Two-sided Dirac bounds for a quark with scalar confinement

In the continuum in three dimensions (ħ = c = 1, unit mass), the radial Dirac equations are G′ + κG/r = (1 + S + E − V)F and F′ − κF/r = (1 + S − E + V)G, with V = 0 and S = 0.05 ln(1 + r). Bound the lowest level above −1 for κ = −1, κ = −2 and κ = 1. Errors are relative to E.

Bounds are rounded outwards (lower ones down, upper ones up). Errors come from the printed numbers.

Eliminating F shows that Q = ∫[(G′ + κG/r)²/(1 + S + E − V) + (1 + S − E + V)G²] dr vanishes on an eigenfunction. Its denominator is positive for E > −1, as V ≤ S. Completing the square with any guess y(r) for −F/G gives Q ≥ ∫(1 + y²)(L − E)G² dr, where L = V + ((1 + S)(1 − y²) + y′ − 2κy/r)/(1 + y²). So E ≥ inf L. Since Q falls as E rises, any G with Q < 0 at a trial energy puts a level below it (Talman's minimax). Averages are taken in G². From a simple start, and with coefficients from convex optimization, each step adds the term that does best and can be rounded and proved in interval arithmetic, with near ties going to the shorter formula. A few of the others, picked by rank, are compared with it, using unrounded and uncertified optima. The tables give L at a few radii, the lower bound's error, and the time to round and prove it. Errors are measured from the middle of a validated node count's interval.

Take κ = −1.
1. With y = 0.1, L = V + (0.99(1 + S) + 0.2/r)/1.01 ≥ 1.1075, tightest at r ≈ 4.9.
2. Adding 1/(10 + r) removes 94% of the error. That gain would be 99% as large with r/(5 + r) and 63% with r/(1 + r²). With y = 0.217 − 1.925/(10 + r), y′ + 2y/r = 0.434/r − 1.925(20 + r)/(r(10 + r)²) and L ≥ 1.11614, tightest at r ≈ 3.7 and 13.
3. Adding r/√(4 + r²) removes 87% of the error. That gain would be 99% as large with 1/(2 + r) and 53% with 1/(20 + r). With y = 0.191 − 1.881/(10 + r) + 0.02307r/√(4 + r²), y′ + 2y/r = 0.382/r − 1.881(20 + r)/(r(10 + r)²) + 0.04614(6 + r²)/(4 + r²)^(3/2) and L ≥ 1.116618, tightest at r ≈ 4.0 and 11.
A node count gives 1.1166911 < E < 1.1166913.
step | L(1) | L(3.3) | L(6) | L(9.6) | L(20) | error | time
1 | 1.2122 | 1.1117 | 1.1086 | 1.1165 | 1.1393 | 0.82% | 10 ms
2 | 1.1307 | 1.11618 | 1.11635 | 1.11627 | 1.11665 | 0.049% | 90 ms
3 | 1.117113 | 1.116655 | 1.116665 | 1.116627 | 1.117525 | 0.0066% | 0.2 s
G = r e^(−0.21r) has ⟨V + S⟩ ≈ 0.098569 and ⟨0.21²/(2.1185 + S − V)⟩ ≈ 0.019894, whose sum is below 0.1185, so E ≤ 1.1185 (0.16%). G = r e^(−0.309√(r² + 36)) has ⟨V + S⟩ ≈ 0.09590637 and ⟨(0.309r/√(36 + r²))²/(2.11673 + S − V)⟩ ≈ 0.02081814, whose sum is below 0.11673, so E ≤ 1.11673 (0.0035%). The Schrödinger equation gives about 1.11891, rest mass included, which these bounds exclude even without the node count.

Take κ = −2.
1. With y = 0.1, L = V + (0.99(1 + S) + 0.4/r)/1.01 ≥ 1.137, tightest at r ≈ 9.0.
2. Adding 1/(10 + r) removes 97% of the error. That gain would be 99% as large with e^(−0.1r). With y = 0.185 − 1.743/(10 + r), y′ + 4y/r = 0.74/r − 1.743(40 + 3r)/(r(10 + r)²) and L ≥ 1.1417, tightest at r ≈ 3.6 and 12.
3. Adding r/√(100 + r²) removes 78% of the error. That gain would be 80% as large with r e^(−0.05r). With y = 0.23 − 2.21/(10 + r) − 0.03043r/√(100 + r²), y′ + 4y/r = 0.92/r − 2.21(40 + 3r)/(r(10 + r)²) − 0.12172(125 + r²)/(100 + r²)^(3/2) and L ≥ 1.141812, tightest at r ≈ 6.5 and 13.
A node count gives 1.1418433 < E < 1.1418434.
step | L(3) | L(6.6) | L(10) | L(15) | L(20) | error | time
1 | 1.1802 | 1.1396 | 1.1373 | 1.1425 | 1.1492 | 0.42% | 8 ms
2 | 1.14179 | 1.14186 | 1.14174 | 1.14185 | 1.14259 | 0.013% | 0.1 s
3 | 1.142249 | 1.141813 | 1.141823 | 1.141820 | 1.141986 | 0.0027% | 0.2 s
G = r² e^(−0.22r) has ⟨V + S⟩ ≈ 0.121499 and ⟨0.22²/(2.1429 + S − V)⟩ ≈ 0.021376, whose sum is below 0.1429, so E ≤ 1.1429 (0.093%). G = r² e^(−0.319√(r² + 100)) has ⟨V + S⟩ ≈ 0.11957797 and ⟨(0.319r/√(100 + r²))²/(2.14186 + S − V)⟩ ≈ 0.02228173, whose sum is below 0.14186, so E ≤ 1.14186 (0.0015%).

Take κ = 1.
1. With y = −1.4/r + 0.1, y′ − 2y/r = 4.2/r² − 0.2/r and L ≥ 1.1377, tightest at r ≈ 8.5.
2. Adding 1/(10 + r) removes 97% of the error. That gain would be 99% as large with e^(−0.1r). With y = −1.37/r + 0.187 − 1.714/(10 + r), y′ − 2y/r = 4.11/r² − 0.374/r + 1.714(20 + 3r)/(r(10 + r)²) and L ≥ 1.14208, tightest at r ≈ 4.5 and 12.
3. Adding r/√(100 + r²) removes 89% of the error. That gain would be 89% as large with e^(−0.02r). With y = −1.395/r + 0.24 − 2.1847/(10 + r) − 0.03824r/√(100 + r²), y′ − 2y/r = 4.185/r² − 0.48/r + 2.1847(20 + 3r)/(r(10 + r)²) + 0.07648(50 + r²)/(100 + r²)^(3/2) and L ≥ 1.142204, tightest at r ≈ 7.1 and 15.
A node count gives 1.1422186 < E < 1.1422187.
step | L(3) | L(6.5) | L(10) | L(15) | L(20) | error | time
1 | 1.1685 | 1.1396 | 1.1383 | 1.1439 | 1.1507 | 0.40% | 30 ms
2 | 1.14274 | 1.14220 | 1.14214 | 1.14217 | 1.14278 | 0.012% | 0.2 s
3 | 1.142211 | 1.142206 | 1.142214 | 1.142204 | 1.142305 | 0.0013% | 0.3 s
G = r² e^(−0.22r) has ⟨V + S⟩ ≈ 0.121499 and ⟨(3/r − 0.22)²/(2.1433 + S − V)⟩ ≈ 0.021774, whose sum is below 0.1433, so E ≤ 1.1433 (0.095%). G = r² e^(−0.316√(r² + 100)) has ⟨V + S⟩ ≈ 0.11987364 and ⟨(3/r − 0.316r/√(100 + r²))²/(2.14224 + S − V)⟩ ≈ 0.02235927, whose sum is below 0.14224, so E ≤ 1.14224 (0.0019%).

Without the node counts, the best bounds above put E(−2) − E(−1) between 0.02508 and 0.02525, and E(1) − E(−2) between 0.000344 and 0.000428, which fixes the sign of this spin–orbit splitting.